The first gap of the optical superlattice 3 cos 4x + 4 cos 6x

An atom on the infinite line has H = −d²/dx² + V with V = 3 cos 4x + 4 cos 6x, of period π, in recoil units. Bound the gap between bands 1 and 2.

Bounds are rounded outwards (lower ones down, upper ones up). Percentages, and bounds on the gap for this V, come from the printed numbers.

V is even, so by Floquet theory gap n lies between the levels aₙ and bₙ that grow out of cos nx and sin nx. Here they are a₁ and b₁, of antiperiod π. Subdividing the period proves V ≥ v = −5.82, against −7 from the amplitudes alone.

a₁ is the lowest level among cos x, cos 3x, cos 5x, …, where
V cos x = 1.5 cos 3x + 3.5 cos 5x + 2 cos 7x
V cos 3x = 1.5 cos x + 2 cos 3x + 1.5 cos 7x + 2 cos 9x
V cos 5x = 3.5 cos x + 1.5 cos 9x + 2 cos 11x
V cos 7x = 2 cos x + 1.5 cos 3x + 1.5 cos 11x + 2 cos 13x
Twice the mean of f(H − E)g, for f and g up to cos 7x, is the matrix

  [1 − E, 1.5, 3.5, 2]
  [1.5, 11 − E, 0, 1.5]
  [3.5, 0, 25 − E, 0]
  [2, 1.5, 0, 49 − E]

At E = 0.2305 its pivots in Gaussian elimination (exact in sign) are 0.770, 7.85, 2.92 and −0.0324. As one is negative, min–max gives a₁ < 0.2305. On the omitted waves H − E ≥ q² + v − E, where q ≥ 9 is the wave number. So the Schur complement is at least the matrix minus Σ uuᵀ/(q² + v − E), with u each wave's column of couplings. For the lower bound take E = 0.2264:

omitted | u | denominator
cos 9x | (0, 2, 1.5, 0) | 81 − 5.82 − 0.2264 = 74.9536
cos 11x | (0, 0, 2, 1.5) | 121 − 5.82 − 0.2264 = 114.9536
cos 13x | (0, 0, 0, 2) | 169 − 5.82 − 0.2264 = 162.9536

The entries that change are
(2, 2): 10.7736 − 4/74.9536 ≈ 10.72023
(2, 3): 0 − 3/74.9536 ≈ −0.04002
(3, 3): 24.7736 − 2.25/74.9536 − 4/114.9536 ≈ 24.70878
(3, 4): 0 − 3/114.9536 ≈ −0.02610
(4, 4): 48.7736 − 2.25/114.9536 − 4/162.9536 ≈ 48.72948

The pivots become 0.774, 7.81, 2.91 and 0.0658. As none is negative, a₁ ≥ 0.2264.

b₁ is the lowest level among sin x, sin 3x, sin 5x, …, where
V sin x = −1.5 sin 3x − 0.5 sin 5x + 2 sin 7x
V sin 3x = −1.5 sin x − 2 sin 3x + 1.5 sin 7x + 2 sin 9x
V sin 5x = −0.5 sin x + 1.5 sin 9x + 2 sin 11x
V sin 7x = 2 sin x + 1.5 sin 3x + 1.5 sin 11x + 2 sin 13x
Up to sin 7x the matrix is

  [1 − E, −1.5, −0.5, 2]
  [−1.5, 7 − E, 0, 1.5]
  [−0.5, 0, 25 − E, 0]
  [2, 1.5, 0, 49 − E]

At E = 0.5277 its pivots are 0.472, 1.71, 22.5 and −0.0312. As one is negative, b₁ < 0.5277. For the lower bound take E = 0.5241:

omitted | u | denominator
sin 9x | (0, 2, 1.5, 0) | 81 − 5.82 − 0.5241 = 74.6559
sin 11x | (0, 0, 2, 1.5) | 121 − 5.82 − 0.5241 = 114.6559
sin 13x | (0, 0, 0, 2) | 169 − 5.82 − 0.5241 = 162.6559

The entries that change are
(2, 2): 6.4759 − 4/74.6559 ≈ 6.42232
(2, 3): 0 − 3/74.6559 ≈ −0.04018
(3, 3): 24.4759 − 2.25/74.6559 − 4/114.6559 ≈ 24.41087
(3, 4): 0 − 3/114.6559 ≈ −0.02617
(4, 4): 48.4759 − 2.25/114.6559 − 4/162.6559 ≈ 48.43168

The pivots become 0.476, 1.69, 22.3 and 0.0307. As none is negative, b₁ ≥ 0.5241.

So 0.2936 ≤ b₁ − a₁ ≤ 0.3013. With other numbers of waves in each sector:

waves | a₁ | b₁ | uncertainty/gap | time
1 | [−0.4, 1.1] | [0.15, 1.01] | 793% | 3 ms
2 | [0.07, 0.78] | [0.50, 0.65] | 289% | 2 ms
3 | [0.218, 0.295] | [0.50, 0.64] | 73% | 2 ms
4 | [0.2264, 0.2305] | [0.5241, 0.5277] | 2.6% | 2 ms
5 | [0.22670, 0.22770] | [0.524404, 0.524481] | 0.36% | 2 ms
6 | [0.226754, 0.226782] | [0.524404, 0.524473] | 0.033% | 2 ms
7 | [0.2267557, 0.2267571] | [0.52440708, 0.52440778] | 0.00071% | 2 ms

The gap therefore lies in [0.29764998, 0.29765208].

A band's Wannier function is centred on x = 0 if its two edges have the same parity, and on π/2 otherwise (Kohn, Zak). Certified with up to 24 waves, and rounded outwards:

band | bottom | top | centre
1 | a₀ ≥ −0.52 | a₁ ≤ 0.23 | 0
2 | b₁ ≥ 0.52 | b₂ ≤ 2.07 | 0
3 | a₂ ≥ 5.05 | b₃ ≤ 7.28 | π/2

Changing one amplitude:

amplitude of cos 6x | a₁ − b₁
−4 | [0.297, 0.298]
0 | 0, as the period shortens
2 | [−0.153, −0.152]
4 | [−0.298, −0.297]
8 | [−0.536, −0.535]
12 | [−0.678, −0.677]